Spectral gap of a quantum graph with eight vertices and 15 wires

The wires are AB, AH, BG, CE, DE, DF, EG, FG of length 1; AD, BC, BD, CD, CF, CG, EF of length 2. The Hamiltonian is −d²/dx², with ψ continuous and outgoing slopes that add up to zero at each vertex, so λ₁ = 0. Bound the gap λ₂. How far does it fall when a wire is cut at its midpoint?

Bounds are rounded outwards (lower ones down, upper ones up). Percentages and ratios come from the printed bounds.

Cutting AH disconnects the graph, so rearrangement compares it only with an interval of the same length 22 (Nicaise): λ₂ ≥ π²/484 ≥ 0.0203.

From above, take ψ linear on each wire, with A = 9, B = 3, C = −3, D = 0, E = −3, F = −3, G = −2, H = 12.

wire | ℓ | ∫ψ′² | ∫ψ | ∫ψ²
AB | 1 | 36 | 6 | 39
AD | 2 | 81/2 | 9 | 54
AH | 1 | 9 | 21/2 | 111
BC | 2 | 18 | 0 | 6
BD | 2 | 9/2 | 3 | 6
BG | 1 | 25 | 1/2 | 7/3
CD | 2 | 9/2 | −3 | 6
CE | 1 | 0 | −3 | 9
CF | 2 | 0 | −6 | 18
CG | 2 | 1/2 | −5 | 38/3
DE | 1 | 9 | −3/2 | 3
DF | 1 | 9 | −3/2 | 3
EF | 2 | 0 | −6 | 18
EG | 1 | 1 | −5/2 | 19/3
FG | 1 | 1 | −5/2 | 19/3
all | 22 | 158 | −2 | 902/3

With its mean removed, λ₂ ≤ 158/(902/3 − (−2)²/22) = 2607/4958 ≤ 0.5259.

On all such functions, ∫ψ′² − 0.51∫ψ² has the diagonal (1.82, 1.98, 1.47, 2.14, 2.65, 1.98, 2.65, 0.83) and the off-diagonals −1.085 for ℓ = 1 and −0.67 for ℓ = 2. Of its pivots 1.82, 1.33, 1.13, −0.251, 21.6, 4.41, 4.68, 0.031, one is negative, so these functions' gap exceeds 0.51. The rest of a general ψ vanishes at the vertices, adds its energy without a cross term, and costs at least π²/4. By Cauchy–Schwarz, 1/λ₂ ≤ 1/0.51 + 4/π², so λ₂ ≥ 0.4226. Dividing the wires into equal elements, the same two arguments give:

length | nodes | lower | upper | width/upper | time
1 | 15 | 0.476 | 0.501 | 5.0% | 1 ms
1/2 | 37 | 0.4802 | 0.4862 | 1.2% | 2 ms
1/4 | 81 | 0.4810 | 0.4826 | 0.33% | 4 ms
1/8 | 169 | 0.48123 | 0.48161 | 0.079% | 20 ms

On a wire of length ℓ, a solution of energy k² is fixed by its end values, which allows an exact count. The number of levels below k² is Σ⌊kℓ/π⌋ plus the number of negative Gaussian pivots of the vertex matrix with diagonal Σ cot kℓ and off-diagonals −1/sin kℓ.

Here every kℓ is below π, so only the pivots count.

k | pivots, A to H | count
0.69375 | 2.59, 1.83, 1.38, −1.57, 10.9, 5.46, 6.26, 4.7×10⁻⁵ | 1
0.69376 | 2.59, 1.83, 1.38, −1.57, 10.9, 5.46, 6.26, −3.9×10⁻⁶ | 2

The count alone gives 0.481289 ≤ λ₂ ≤ 0.481303, and its lower bound is 24 times the first one.

A cut only removes a constraint, so it cannot raise λ₂. The same count is repeated for each wire that lies on a loop.

cut | trial ψ at its vertices | new λ₂ ≥ | new λ₂ ≤ | change of midpoint
AD | 9, 0 | 0.27654 | 0.27655 | −43%
AB | 9, 3 | 0.21149 | 0.21150 | −56%
BC | 3, −3 | 0.37352 | 0.37353 | −22%
BG | 3, −2 | 0.32740 | 0.32741 | −32%
BD | 3, 0 | 0.44417 | 0.44418 | −7.7%
CD | −3, 0 | 0.44351 | 0.44352 | −7.8%
DE | 0, −3 | 0.42123 | 0.42124 | −12%
DF | 0, −3 | 0.40292 | 0.40293 | −16%
CG | −3, −2 | 0.47628 | 0.47629 | −1.0%
EG | −3, −2 | 0.47504 | 0.47505 | −1.3%
FG | −3, −2 | 0.46719 | 0.46720 | −2.9%
CE | −3, −3 | 0.48053 | 0.48054 | −0.16%
CF | −3, −3 | 0.48129 | 0.48130 | unresolved
EF | −3, −3 | 0.48096 | 0.48097 | −0.07%

Among these, the largest fall is 56%, for AB.